Bottom of the lowest band, from local energies, in a hexagonal lattice with space group P6₃/mmc

A particle in the infinite continuum has H = −∇² + V, where

V = 0.1 C₁ + 0.05 C₂
C₁ = cos x + cos y + cos(x − y)
C₂ = [sin x − sin y − sin(x − y)] sin z

The coordinates are the phases bᵢ·r of the cell's reciprocal basis, so ∇² = ∂x² + ∂x∂y + ∂y² + 0.5∂z², with energies in units of ħ²b₁²/2m. Reciprocal vectors G = (h, j, l) have integer entries, and |G|² = h² + hj + j² + 0.5l². Bound the least energy E₀, which is measured from V's mean.

Bounds are rounded outwards (lower ones down, upper ones up). Percentages come from the printed numbers.

Term by term V ≥ −(0.1×3 + 0.05×3) = −0.45, and subdividing the cell proves V ≥ v = −0.28. To improve on E₀ ≥ −0.28, write H = (∇ + ∇S)†·(∇ + ∇S) + ε, with S real and periodic. Here ε = V + ∇²S − |∇S|² is the local energy of exp(−S). The first term is nonnegative and annihilates exp(−S), so min ε ≤ E₀ ≤ max ε (Barta).

Build S from C₁ and C₂. Each symmetrized wave C below has −∇²C = tC, so its coefficient in ∇Cᵢ·∇Cⱼ is that in CᵢCⱼ times (tᵢ + tⱼ − t)/2.

wave | t | size at most
C₁ | 1 | 3
C₂ | 1.5 | 3
C₃ = cos 2z | 2 | 1
C₄ = cos(2x − y) + cos(x − 2y) + cos(x + y) | 3 | 3
C₅ = [cos x + cos y + cos(x − y)] cos 2z | 3 | 3
C₆ = cos 2x + cos 2y + cos(2x − 2y) | 4 | 3
C₇ = [sin 2x − sin 2y − sin(2x − 2y)] sin z | 4.5 | 3
C₈ = [cos(2x − y) + cos(x − 2y) + cos(x + y)] cos 2z | 5 | 3
C₉ = [cos 2x + cos 2y + cos(2x − 2y)] cos 2z | 6 | 3

C₁² = 3/2 + C₁ + C₄ + (1/2) C₆, so |∇C₁|² = 3/2 + (1/2) C₁ − (1/2) C₄ − (1/2) C₆
C₁C₂ = −C₂ + (1/2) C₇, so ∇C₁·∇C₂ = −(1/2) C₂ − (1/2) C₇
C₂² = 3/4 − (1/2) C₁ − (3/4) C₃ + (1/2) C₄ + (1/2) C₅ − (1/4) C₆ − (1/2) C₈ + (1/4) C₉, so |∇C₂|² = 9/8 − (1/2) C₁ − (3/8) C₃ + (1/8) C₆ + (1/2) C₈ − (3/8) C₉

For S = s₁C₁ + s₂C₂, ε has mean −1.5 s₁² − 1.125 s₂², and its terms include C₁ times 0.1 − s₁ − 0.5 s₁² + 0.5 s₂² and C₂ times 0.05 − 1.5 s₂ + s₁s₂.

The coefficients 0.1 and 1/30 would make ∇²S cancel V. Tuned for a term-by-term estimate, S = 0.096 C₁ + 0.036 C₂ gives
ε = −0.015282 + 0.00004 C₁ − 0.000544 C₂ + 0.000486 C₃ + 0.004608 C₄ + 0.004446 C₆ + 0.003456 C₇ − 0.000648 C₈ + 0.000486 C₉.
The waves add up to at most 0.04317 in size, so E₀ ≥ −0.0585.

Tuned for the true minimum, S = 0.088 C₁ + 0.036 C₂ gives
ε = −0.013074 + 0.008776 C₁ − 0.000832 C₂ + 0.000486 C₃ + 0.003872 C₄ + 0.00371 C₆ + 0.003168 C₇ − 0.000648 C₈ + 0.000486 C₉.
Subdivision proves −0.0284 ≤ ε ≤ 0.037 everywhere.

Since min ε is concave in S, it can be maximized numerically, and then proved by subdivision. The listed waves join S in order of their terms' sizes in the last ε above. The shortfall is measured from the upper end of −0.01508590 ≤ E₀ ≤ −0.01508589, which Ritz's method and a Schur complement give in 833 fully symmetric functions (the ground state is positive, so it has that symmetry).

waves in S | rounded coefficients of C₁, C₂ | E₀ ≥ | relative shortfall | time
C₁ and C₂ | 0.087, 0.036 | −0.0283 | 88% | 86 ms
+ C₄, C₆ | 0.095, 0.034 | −0.0216 | 43% | 0.1 s
+ C₇, C₈, C₉ | 0.095, 0.036 | −0.0164 | 8.7% | 0.5 s
+ C₃, C₅ | 0.095, 0.036 | −0.01579 | 4.7% | 3.1 s
+ 9 more from the previous row's ε | 0.095, 0.035 | −0.015131 | 0.30% | 0.8 s
+ 18 more from the previous row's ε | 0.095, 0.035 | −0.01508677 | 0.0058% | 1.5 s

Add one wave to C₁ and C₂ and optimize again, for six of the seven others. C₃ with a rounded coefficient of 0.0012 gives E₀ ≥ −0.0265 (removing 14% of the shortfall), C₄ with −0.0015 gives −0.0279 (3.0%), C₆ with 0.00072 gives −0.0244 (30%), C₇ with 0.00074 gives −0.0223 (45%) and C₉ with −0.00028 gives −0.0265 (14%). C₈ removes little or nothing.

Second-order perturbation theory gives −0.1²×(3/2)/1 − 0.05²×(3/4)/1.5 ≈ −0.01625, which is provably too low, by about 7.7% of |E₀|.